Lower bounds from spin-reflection positivity for a sawtooth ring of 3 triangles in the attractive Hubbard model

The six sites have one orbital each, and the nine bonds are 1–2–3, 1–3, 1–4, 1–5, 2–4, 2–6, 3–5 and 3–6. The Hamiltonian is H = −t Σ hᵢⱼ + U Σ nᵢ↑nᵢ↓, where hᵢⱼ = Σσ (c†ᵢσ cⱼσ + h.c.) hops along a bond. Here t = −1 and U = −3, so energies are in units of |t|.

E(N) is the lowest energy of this finite lattice model with N electrons. We certify E(8) and its even neighbours.

Bounds are rounded outwards (lower ones down, upper ones up), unless marked ≈. Differences and percentages come from the printed numbers, and errors marked < are rounded up.

Every multiplet of 8 electrons has a state with four of each spin. Its amplitudes form a 15×15 matrix W, indexed by the up and down occupations a and b. H acts as L(W) = TW + WT + D∘W, where T is the one-body operator for four spinless fermions, ∘ multiplies entries and D(a, b) = −3a·b. So D is minus a Gram matrix.

Replacing a Hermitian W by |W| can't raise that term and changes no other, so some lowest state has W₀ ⪰ 0 (Lieb). If W ≻ 0 and L(W) ⪰ eW, then E(8) tr(W₀W) = tr(W₀L(W)) ≥ e tr(W₀W). This matrix form of Barta's bound needs only 15×15 factorizations for 225 amplitudes. The one-electron levels are −1.618 (twice), −1.236, 0.618 (twice) and 3.236. W = 1 has L(W) = 2T − 12, so the lowest four give e ≈ 2×(−3.854) − 12 = −19.708. The best determinant found gives −16.43463 and a converged Lanczos vector −16.96613. Errors below are measured from the latter, as shares of the correlation energy between the two, 0.53150.

The matrix exp(−βT) is a number-projected BCS state, and multiplying its entries by exp(−gD), a Gutzwiller factor, keeps it positive. With tr W² = 1 and δ = 10⁻⁷ added to the diagonal, the largest e and the Rayleigh quotient bracket E(8) (a dash is below −100):

β | g = 0 | g = 0.05 | g = 0.1 | g = 0.2 | g = 0.3
0.3 | [−17.64, −16.16] | [−17.81, −15.8] | [−18.0, −15.5] | [−18.3, −14.8] | [−18.6, −14.2]
0.5 | [−21.7, −16.79] | [−17.31, −16.71] | [−17.45, −16.53] | [−17.79, −15.9] | [−18.2, −15.2]
0.7 | [−47, −16.81] | [−20.0, −16.895] | [−17.20, −16.86] | [−17.51, −16.48] | [−17.87, −15.8]
1.5 | [–, −16.44] | [−35, −16.73] | [−20.9, −16.897] | [−17.42, −16.86] | [−17.58, −16.41]
3 | [–, −16.31] | [−43, −16.63] | [−24.5, −16.83] | [−19.1, −16.866] | [−17.64, −16.46]
10 | [–, −16.30] | [−44, −16.62] | [−24.8, −16.83] | [−19.2, −16.86] | [−17.65, −16.47]

The best lower bound here, at β = 0.7 and g = 0.1, errs by 44%, and the best upper bound, at β = 1.5 and g = 0.1, by 13%. The latter state's own lower bound is worse than that of W = 1. Lanczos vectors grown from W = 1 needn't be positive, so δ is tuned for their lower bounds.

steps | least eigenvalue of W | δ | E(8) ≥ | error | E(8) ≤ | error
4 | 0.01 | 0.1 | −17.34 | 70% | −16.918 | 9.1%
8 | 0.02 | 0.003 | −16.994 | 5.2% | −16.96589 | 0.045%
12 | 0.02 | 3×10⁻⁴ | −16.9674 | 0.24% | −16.96613 | <0.002%

After 22 Lanczos steps, W's eigenvalues begin 0.671, 0.671, 0.209, 0.128 and 0.128. With δ = 10⁻⁷ it proves −16.96614 ≤ E(8) ≤ −16.96613, in <0.01 s. Other sectors go the same way.

N | size of W | free electrons | E(N) ≥ | E(N) ≤ | E(N) − E(N − 2)
2 | 6 | −3.236 | −5.0233 | −5.0232 | –
4 | 15 | −6.472 | −9.9180 | −9.9179 | [−4.8948, −4.8946]
6 | 20 | −8.944 | −14.4170 | −14.4169 | [−4.4991, −4.4989]
8 | 15 | −7.708 | −16.9662 | −16.9661 | [−2.5493, −2.5491]
10 | 6 | −6.472 | −19.3125 | −19.3124 | [−2.3464, −2.3462]

So at N = 8 the next pair costs 0.2027 to 0.2031 more than the last, against 0.000 for free electrons.